Free energy of the Ising ferromagnet on the dice lattice with two types of bond

The infinite dice lattice has sites A, B and C in each cell (x,y). With a bare letter meaning cell 0, the bonds of type 1 are the translates of A–B, A–B(−1,0), A–B(0,−1), B–C and B–C(−1,0); those of type 2 are the translates of B–C(0,−1). Each site has a spin + or −, and δᵢⱼ is 1 for equal spins and 0 otherwise. The Boltzmann weight has a factor 2^δᵢⱼ for each bond of type 1 and (5/2)^δᵢⱼ for each bond of type 2. Up to a shift of the energy's zero, that is H = −ΣJσᵢσⱼ with βJ₁ = 0.347 and βJ₂ = 0.458. Z sums these weights on a box of N sites with free boundaries. Bound p = lim (ln Z)/N, which is −βf per site.

Bounds are rounded outwards (lower ones down, upper ones up). Gaps and percentages come from the printed numbers.

Give the states +, − independent probabilities (7/8, 1/8) on A; (26/27, 1/27) on B; (8/9, 1/9) on C. By Gibbs–Bogoliubov, p is at least any state's entropy plus its mean log weight, here 0.2947 + 1.4206 ln 2 + 0.2867 ln(5/2), so p ≥ 1.5420.

Order the sites by y, then x, then letter, and write the weight as a product of one factor W per site, which depends on that site and on a few earlier ones, its shield. Summing over the last site turns its W into a number R(shield), and so on backwards, so each site multiplies Z by between min R and max R. Moving a positive factor from some sites in one W to their translates in another leaves p unchanged, and can make R more even. Each site is numbered 0, and its shield 1, 2, … is the first k of its list, but always includes those before the semicolon, with which it interacts.
A: B(−1,0), B(0,−1); C(0,−1), C(−1,0), B(1,−1), C(1,−1), B(2,−1), C(2,−1), C(−2,0), B(3,−1), B(−2,0)
B: A, C(−1,0), C(0,−1); B(1,−1), C(1,−1), B(2,−1), B(−1,0), C(2,−1), C(−2,0), B(3,−1), B(−2,0)
C: B; C(1,−1), B(2,−1), B(1,−1), C(−1,0), C(2,−1), B(−1,0), B(3,−1), C(−2,0), C(3,−1), B(−2,0)
Shield states are listed up to reversing all spins.

With nothing moved, only the sites that interact with site 0 matter.
A: W = 2^(δ₀₁ + δ₀₂), so R(++) = 4 + 1 = 5, R(+−) = 2×2 = 4.
B: W = 2^(δ₀₁ + δ₀₂) · (5/2)^δ₀₃, so R(+++) = 10 + 1 = 11, R(++−) = 4 + 5/2 = 13/2, R(+−+) = R(+−−) = 5 + 2 = 7.
C: W = 2^δ₀₁, and R = 2 + 1 = 3 always.
Hence 4 × 13/2 × 3 ≤ e^(3p) ≤ 5 × 11 × 3, and 1.452 ≤ p ≤ 1.702.

At k = 3, move factors from 1,3 of B to 0,3 of A and 2,3 of B to 0,2 of C.
A: W = 2^(δ₀₁ + δ₀₂) · (4/3)^δ₀₃, so R(+++) = 16/3 + 1 = 19/3, R(++−) = 4 + 4/3 = 16/3, R(+−+) = R(+−−) = 8/3 + 2 = 14/3.
B: W = 2^(δ₀₁ + δ₀₂) · (5/2)^δ₀₃ · (3/4)^(δ₁₃ + δ₂₃), so R(+++) = 45/8 + 9/16 = 99/16, R(++−) = 4 + 5/2 = 13/2, R(+−+) = R(+−−) = 15/4 + 3/2 = 21/4.
C: W = 2^δ₀₁ · (4/3)^δ₀₂, so R(+++) = R(++−) = 8/3 + 1 = 11/3, R(+−+) = R(+−−) = 2 + 4/3 = 10/3.
Hence 14/3 × 21/4 × 10/3 ≤ e^(3p) ≤ 19/3 × 13/2 × 11/3, and 1.467 ≤ p ≤ 1.673.

At k = 4, move factors from 1,2 of A to 0,4 of B; 2,3 of A to 1,0 of C; 1,2 of B to 0,4 of A; 1,3 of B to 0,3 of A; 3,4 of B to 2,0 of B and 2,3 of B to 0,2 of C.
A: W = 2^(δ₀₁ + δ₀₂) · (4/5)^δ₁₂ · (8/9)^δ₂₃ · (7/6)^δ₀₄ · (9/7)^δ₀₃, so R(++++) = 224/45, R(+++−) = 848/189, R(++−+) = 100/21, R(++−−) = 22/5, R(+−++) = 3 + 2 = 5, R(+−+−) = 103/21, R(+−−+) = 56/27 + 16/7 = 824/189, R(+−−−) = 40/9.
B: W = 2^(δ₀₁ + δ₀₂) · (5/2)^δ₀₃ · (5/4)^δ₀₄ · (6/7)^δ₁₂ · (7/9)^δ₁₃ · (14/13)^(δ₀₂ − δ₃₄) · (3/4)^δ₂₃, so R(++++) = 47/7, R(+++−) = 625/104, R(++−+) = 60/13 + 15/7 = 615/91, R(++−−) = 2319/392, R(+−++) = 437/72, R(+−+−) = 700/117, R(+−−+) = 15/8 + 105/26 = 615/104, R(+−−−) = 681/112.
C: W = 2^δ₀₁ · (9/8)^δ₀₁ · (4/3)^δ₀₂, so R(+−++) = R(+−+−) = R(+−−+) = R(+−−−) = 9/4 + 4/3 = 43/12, and otherwise R = 4.
Hence 824/189 × 615/104 × 43/12 ≤ e^(3p) ≤ 5 × 615/91 × 4, and 1.508 ≤ p ≤ 1.636.

Next, arbitrary moved factors are optimized for each side separately, the lower one by a local search. The upper bound is then the Markov entropy decomposition, which replaces the entropy per site by that of a site given its shield. Gaps are relative to Δ = p − 1.4235, the gain over uniformly random states, which is 0.153 at the midpoint of the best bounds.
k | shield states | p ≥ | p ≤ | gap/Δ | time
1 | 7 | 1.552 | 1.702 | 98% | 0.2 s
2 | 8 | 1.554 | 1.659 | 69% | 0.2 s
3 | 12 | 1.557 | 1.637 | 52% | 0.2 s
4 | 24 | 1.563 | 1.613 | 33% | 0.3 s
5 | 48 | 1.566 | 1.596 | 20% | 0.3 s
7 | 192 | 1.569 | 1.588 | 12% | 0.6 s
9 | 768 | 1.572 | 1.584 | 7.8% | 4 s
11 | 3,072 | 1.5725 | 1.5811 | 5.6% | 20 s

The Bethe approximation, 1.5638, lies 5.7% of Δ below the best lower bound. At k = 7, the upper bound is 1.702 with nothing moved, no better with one-site factors, 1.590 with pairs, no better with triples and 1.588 with four-site factors, as with all factors.

The local distribution that attains the k = 11 upper bound has, uncertified, ⟨δᵢⱼ⟩ = 0.756 on type 1 and ⟨δᵢⱼ⟩ = 0.783 on type 2, against 0.852 and 0.860 in the product state. With the weight (5/2)^(δᵢⱼ) changed to w^(δᵢⱼ), w = 5/3 gives p ≤ 1.4813 and w = 15/4 gives p ≤ 1.6919. As p is convex in ln w, with slope (1/3)⟨δᵢⱼ⟩ on type 2, chords to p ≥ 1.5725 prove 0.67 ≤ ⟨δᵢⱼ⟩ ≤ 0.89, averaged over bonds of type 2.